Temple's bound with a proved gap for an open chain of 12 sites in the Hubbard model

The 12 sites have one orbital each, and the 11 bonds are 1–2–…–12. The Hamiltonian is H = −Σ tᵢⱼhᵢⱼ + U Σ nᵢ↑nᵢ↓, where hᵢⱼ = Σσ (c†ᵢσ cⱼσ + h.c.) hops along a bond. The hopping tᵢⱼ is 0.5 on 2–3 and 10–11, and 1 on the other bonds, with U = 3.

With four electrons and total spin 0, this finite lattice model has 1,716 multiplets, with energies E₀ ≤ E₁ ≤ …. We bound E₀ from both sides, using only products of the Hamiltonian with vectors.

Bounds are rounded outwards: lower ones (including Temple's ρ) down, and upper ones (the mean energies) up. Differences and percentages come from the printed numbers.

Temple's inequality says that a state with mean energy m and variance σ² gives E₀ ≥ m − σ²/(ρ − m), provided that m < ρ ≤ E₁. It follows from ⟨(H − E₀)(H − ρ)⟩ ≥ 0. A Ritz value for E₁ is an upper bound, so it can't serve as ρ. But the repulsion is positive, so no level Eⱼ falls as U grows, and at U = 0 all are known. The one-electron levels are ±1.8902, ±1.5871, ±1.2331, ±1.0524, ±0.8269 and ±0.3106. Listing their occupations from the lowest up, the free singlets begin:

level | occupations | energy
E₀ | 22 | −6.9546
E₁ | 211 | −6.6006
E₂ | 2101 | −6.4199
E₃ | 121 | −6.2975
E₄ | 202 | −6.2466
E₅ | 21001 | −6.1944
E₆ | 1201 | −6.1168
E₇ | 2011 | −6.0659
E₈ | 112 | −5.9435

The free E₁ gives ρ = −6.601, but at U = 3 the best trial state has m = −6.1932397, which is above it. So start from E₈ ≥ −5.944 and raise U in steps, with the start and the steps planned from the numerical low spectrum up to the final U. Eⱼ ≥ x means that at most j levels lie below x, so finding i of them in a window under x leaves at most j − i below the window, there and at all larger U. Residuals verify each value to 10⁻⁴ (0.06 s in all, without the planning).

U | known | eigenvalues found below that | conclusion
0.25 | E₈ ≥ −5.944 | −5.9561 | E₇ ≥ −5.957
0.5 | E₇ ≥ −5.957 | −5.9667, −5.9938 | E₅ ≥ −5.994
0.8 | E₅ ≥ −5.994 | −5.9982 | E₄ ≥ −5.999
1.15 | E₄ ≥ −5.999 | −6.0077 | E₃ ≥ −6.008
1.6 | E₃ ≥ −6.008 | −6.0166 | E₂ ≥ −6.017
2.5 | E₂ ≥ −6.017 | −6.0310 | E₁ ≥ −6.032

So ρ = −6.032 is valid at U = 3, whereas such a chain from E₆ or E₇ is estimated to end near −6.27. The trial states are Lanczos vectors grown from the free ground singlet, which has Σ⟨nᵢ↑nᵢ↓⟩ = 2×0.0002 + 2×0.0012 + 2×0.0204 + 2×0.0834 + 2×0.0878 + 2×0.0504 = 0.4868, and so m ≈ −6.9546 + 3×0.4868. The tridiagonal matrix begins with −5.49, 0.62, 1.62, 3.58, 0.49 on its diagonal and 1.77, 2.66, 5.47, 3.47 beside it. Lehmann's bound is Temple's for the vector of the same Krylov space that makes it highest. Widths are shares of the 0.699 that m gains in all.

Lanczos steps | m ≥ E₀ | σ² | ρ − m | Temple | width | Lehmann | width
0 | −5.494 | 3.14 | −0.538 | no bound | – | no bound | –
1 | −5.970 | 0.476 | −0.062 | no bound | – | no bound | –
2 | −6.04133 | 0.310 | 0.00933 | −39.3 | 4758% | −35.8 | 4257%
3 | −6.0989 | 0.126 | 0.0669 | −7.99 | 271% | −7.40 | 186%
4 | −6.127 | 0.102 | 0.095 | −7.21 | 155% | −6.65 | 75%
6 | −6.169 | 0.0547 | 0.137 | −6.57 | 57% | −6.31 | 20%
8 | −6.1871 | 0.0146 | 0.1551 | −6.282 | 14% | −6.227 | 5.7%
10 | −6.191 | 0.00367 | 0.159 | −6.215 | 3.4% | −6.203 | 1.7%
12 | −6.1927 | 0.00104 | 0.1607 | −6.1992 | 0.93% | −6.1957 | 0.43%
15 | −6.19309 | 0.000187 | 0.16109 | −6.1943 | 0.17% | −6.19354 | 0.064%
20 | −6.193232 | 0.000022 | 0.161232 | −6.19337 | 0.020% | −6.193277 | 0.0064%
25 | −6.1932397 | 0.00000062 | 0.1612397 | −6.193244 | 0.00062% | −6.193242 | 0.00033%

Taking E₀ ≈ −6.1932397, after eight steps the upper bound is off by 0.0061 and Temple's by 0.089. The inequality allows the admixed states to sit at ρ, 0.161 above E₀, while their typical excitation energy σ²/(m − E₀) is 0.0146/0.0061 ≈ 2.4. The numerical E₁ ≈ −5.978 in place of ρ would narrow Temple's last bracket by a factor of 1.33. Temple's last bound is −6.193244, and Lehmann's best gives −6.193242 ≤ E₀ ≤ −6.1932397. This singlet is nondegenerate, with the next at least 0.1612397 higher.